Width of the third band of the optical superlattice −2.5 cos 2x + 4 cos 8x

An atom on the infinite line has H = −d²/dx² + V with V = −2.5 cos 2x + 4 cos 8x, of period π, in recoil units. Bound the width of band 3, counting the lowest as 1.

Bounds are rounded outwards (lower ones down, upper ones up). Percentages, and bounds on the width for this V, come from the printed numbers.

V is even, so by Floquet theory gap n lies between the levels aₙ and bₙ that grow out of cos nx and sin nx. Band 3 runs from max(a₂, b₂) to min(a₃, b₃), and bounding all four as below shows that these are a₂ and b₃. Subdividing the period proves V ≥ v = −5.8, against −6.5 from the amplitudes alone.

a₂ is the second level among 1, cos 2x, cos 4x, …, where
V × 1 = −2.5 cos 2x + 4 cos 8x
V cos 2x = −1.25 − 1.25 cos 4x + 2 cos 6x + 2 cos 10x
V cos 4x = −1.25 cos 2x + 2 cos 4x − 1.25 cos 6x + 2 cos 12x
Twice the mean of f(H − E)g, for f and g up to cos 4x, is the matrix

  [−2E, −2.5, 0]
  [−2.5, 4 − E, −1.25]
  [0, −1.25, 18 − E]

At E = 4.57 its pivots in Gaussian elimination (exact in sign) are −9.14, 0.114 and −0.299. As two are negative, min–max gives a₂ < 4.57. On the omitted waves H − E ≥ q² + v − E, where q ≥ 6 is the wave number. So the Schur complement is at least the matrix minus Σ uuᵀ/(q² + v − E), with u each wave's column of couplings. For the lower bound take E = 4.39:

omitted | u | denominator
cos 6x | (0, 2, −1.25) | 36 − 5.8 − 4.39 = 25.81
cos 8x | (4, 0, 0) | 64 − 5.8 − 4.39 = 53.81
cos 10x | (0, 2, 0) | 100 − 5.8 − 4.39 = 89.81
cos 12x | (0, 0, 2) | 144 − 5.8 − 4.39 = 133.81

The entries that change are
(1, 1): −8.78 − 16/53.81 ≈ −9.077343
(2, 2): −0.39 − 4/25.81 − 4/89.81 ≈ −0.589517
(2, 3): −1.25 + 2.5/25.81 ≈ −1.153138
(3, 3): 13.61 − 1.5625/25.81 − 4/133.81 ≈ 13.519568

The pivots become −9.08, 0.0990 and 0.0894. As only one is negative, a₂ ≥ 4.39.

b₃ is the second level among sin x, sin 3x, sin 5x, …, where
V sin x = 1.25 sin x − 1.25 sin 3x − 2 sin 7x + 2 sin 9x
V sin 3x = −1.25 sin x − 3.25 sin 5x + 2 sin 11x
V sin 5x = −3.25 sin 3x − 1.25 sin 7x + 2 sin 13x
Up to sin 5x the matrix is

  [2.25 − E, −1.25, 0]
  [−1.25, 9 − E, −3.25]
  [0, −3.25, 25 − E]

At E = 8.61 its pivots are −6.36, 0.636 and −0.226. As two are negative, b₃ < 8.61. For the lower bound take E = 8.56:

omitted | u | denominator
sin 7x | (−2, 0, −1.25) | 49 − 5.8 − 8.56 = 34.64
sin 9x | (2, 0, 0) | 81 − 5.8 − 8.56 = 66.64
sin 11x | (0, 2, 0) | 121 − 5.8 − 8.56 = 106.64
sin 13x | (0, 0, 2) | 169 − 5.8 − 8.56 = 154.64

The entries that change are
(1, 1): −6.31 − 4/34.64 − 4/66.64 ≈ −6.48550
(1, 3): 0 − 2.5/34.64 ≈ −0.07217
(2, 2): 0.44 − 4/106.64 ≈ 0.40249
(3, 3): 16.44 − 1.5625/34.64 − 4/154.64 ≈ 16.36903

The pivots become −6.49, 0.643 and 0.0937. As only one is negative, b₃ ≥ 8.56.

So 3.99 ≤ b₃ − a₂ ≤ 4.22. With other numbers of waves in each sector:

waves | a₂ | b₃ | uncertainty/width | time
2 | [4.24, 4.67] | [8.25, 9.23] | 34% | 2 ms
3 | [4.39, 4.57] | [8.563, 8.602] | 5.3% | 2 ms
4 | [4.414, 4.471] | [8.563, 8.602] | 2.3% | 3 ms
5 | [4.417, 4.456] | [8.563, 8.600] | 1.8% | 3 ms
6 | [4.41956, 4.41990] | [8.5656, 8.5667] | 0.035% | 3 ms
7 | [4.419580, 4.419652] | [8.5656433, 8.5656472] | 0.0018% | 3 ms
8 | [4.4195820, 4.4195906] | [8.5656433, 8.5656471] | 0.00030% | 2 ms

The width therefore lies in [4.1460527, 4.1460651], about 83% of the free value 9 − 4.

A band's Wannier function is centred on x = 0 if its two edges have the same parity, and on π/2 otherwise (Kohn, Zak). Certified with up to 24 waves, and rounded outwards:

band | bottom | top | centre
1 | a₀ ≥ −0.81 | a₁ ≤ −0.54 | 0
2 | b₁ ≥ 1.87 | b₂ ≤ 3.67 | 0
3 | a₂ ≥ 4.41 | b₃ ≤ 8.57 | π/2
4 | a₃ ≥ 9.09 | b₄ ≤ 14.08 | π/2
5 | a₄ ≥ 17.96 | a₅ ≤ 24.95 | 0

Changing one amplitude:

amplitude of cos 8x | width of band 3
−4 | [4.15, 4.16]
0 | [4.51, 4.52]
2 | [4.38, 4.39]
4 | [4.14, 4.15]
8 | [3.58, 3.59]
12 | [2.97, 2.98]